Entropy of a four-state model with exclusions up to second neighbours on the square lattice

Each site of the infinite square lattice is in one of the states a, b, c, d. Horizontal, vertical and diagonal neighbours may not form the pairs ad, bc or cd, in either order. All allowed configurations have weight 1. Bound κ = lim Z^(1/N), where Z sums these weights on a rectangle of N sites with free boundaries. The entropy per site is ln κ.

Bounds are rounded outwards (lower ones down, upper ones up), and the gaps between them come from the printed numbers.

Let λₙ and μₙ be the growth factors of Z per row on an open strip and on a cylinder, with rows of n sites. Building Z column by column instead uses a matrix S that is symmetric, because the weights are mirror symmetric. Rayleigh's principle for S, with half of a strip as trial vector, gives κ^(n−m) ≥ λₙ/λₘ for odd m < n, and tr Sⁿ gives κⁿ ≤ μₙ for even n (Calkin–Wilf).

Each growth factor is the top eigenvalue of a transfer matrix T. Rows equivalent under spatial symmetry or exchanging a with b and c with d form one class, as do those joined by a slash, which continue alike. Entry (i, j) sums the weights of all rows of class j that can follow one of class i. Rows that are forbidden, or that nothing can follow, are left out.

Strip of 1, on a, c: T = [2 1; 1 1], so λ₁ = (3 + √5)/2 ≈ 2.6180.
Strip of 2, on aa, ab, ac/cc: T = [2 2 3; 2 2 0; 1 0 3] has the characteristic factor x³ − 7x² + 9x + 6, so λ₂ ≈ 4.9254. Closing it changes nothing, so μ₂ = λ₂.
Strip of 3, on aaa, aab, aac, aba, abd, aca/acc/cac/ccc: T = [2 4 2 2 2 5; 2 4 1 2 1 0; 1 1 2 0 1 5; 2 4 0 2 0 0; 1 1 1 0 1 0; 1 0 2 0 0 5] maps (39, 27, 21, 24, 10, 17) to (381, 265, 203, 234, 97, 166), so 203/21 ≤ λ₃ ≤ 265/27. Numerically, λ₃ ≈ 9.7604.
Cylinder of 3, on aaa, aab, aac/acc/ccc: T = [2 6 7; 2 6 0; 1 0 7] has the characteristic factor x³ − 15x² + 49x + 42, so μ₃ ≈ 9.1274.
Strip of 4, on aaaa, aaab, aaac, aaba, aabb, aabd, aaca/aacc, abab/abba, abac, abbd, abdb/abdd, acac/acca/accc/caac/cacc/cccc, cabd: T = [2 4 2 4 2 2 4 4 2 2 4 9 0; 2 4 1 4 2 1 2 4 1 1 2 0 0; 1 1 2 1 1 1 4 0 1 1 2 9 0; 2 4 1 4 2 1 0 4 1 1 0 0 0; 2 4 2 4 2 2 0 4 2 2 0 0 1; 1 1 1 1 1 2 0 0 1 1 0 0 1; 1 1 2 0 0 0 4 0 0 1 2 9 0; 2 4 0 4 2 0 0 4 0 0 0 0 0; 1 1 1 1 1 1 0 0 1 1 0 0 0; 1 1 1 1 1 1 2 0 1 1 2 0 0; 1 1 1 0 0 0 2 0 0 1 2 0 0; 1 0 2 0 0 0 4 0 0 0 0 9 0; 0 0 0 0 1 2 0 0 0 0 0 0 1] maps (62, 43, 33, 39, 44, 15, 27, 35, 14, 18, 12, 23, 4) to (1203, 838, 640, 760, 844, 287, 528, 680, 268, 346, 234, 443, 78), so 287/15 ≤ λ₄ ≤ 528/27. Numerically, λ₄ ≈ 19.392.
Cylinder of 4, on aaaa, aaab, aaac, aabb/abab, aacc/acac/accc/cccc, abac: T = [2 8 4 6 11 4; 2 8 1 6 0 1; 1 1 4 0 11 1; 2 8 0 6 0 0; 1 0 4 0 11 0; 1 1 1 0 0 1] maps (48, 31, 22, 29, 20, 6) to (850, 546, 393, 518, 356, 107), so 546/31 ≤ μ₄ ≤ 393/22. Numerically, μ₄ ≈ 17.758.

Each eigenvalue lies between a Rayleigh quotient and the largest ratio (Tv)ᵢ/vᵢ of a positive vector (Collatz–Wielandt), and what follows uses those enclosures unrounded, or the exact values. The table takes the best m, and gives the least gap so far in ln κ over the entropy, Δ ≈ 0.70 per site.
n | m | κ ≥ | κ ≤ | gap/Δ | time
2 | 1 | 1.8813 | 2.2194 | 24% | <0.01 s
3 | 1 | 1.9308 | – | 20% | <0.01 s
4 | 3 | 1.9867 | 2.0529 | 4.7% | <0.01 s
5 | 3 | 1.9909 | – | 4.4% | <0.01 s
6 | 5 | 1.9995 | 2.0275 | 2.0% | 0.03 s
7 | 5 | 2.0010 | – | 1.9% | 0.03 s
8 | 7 | 2.0049 | 2.0194 | 1.0% | 1 s
9 | 7 | 2.0058 | – | 0.97% | 1 s

The trial vector may also weight the states a, b, c, d along each side of the strip: (4, 1, 4, 0) lifts λ₂/λ₁ from 1.8813 to 2.0046, and (3, 2, 0, 1) lifts √(λ₅/λ₃) from 1.9909 to 2.0126.

Altogether 2.0126 ≤ κ ≤ 2.0194, so 0.6994 ≤ ln κ ≤ 0.7029. With activities exp(∓0.2) for state a, μ₈ gives κ ≤ 2.0050 and κ ≤ 2.2535. By convexity, with κ ≥ 2.0126, its share ρ of the sites obeys 0.01 ≤ ρ ≤ 0.57.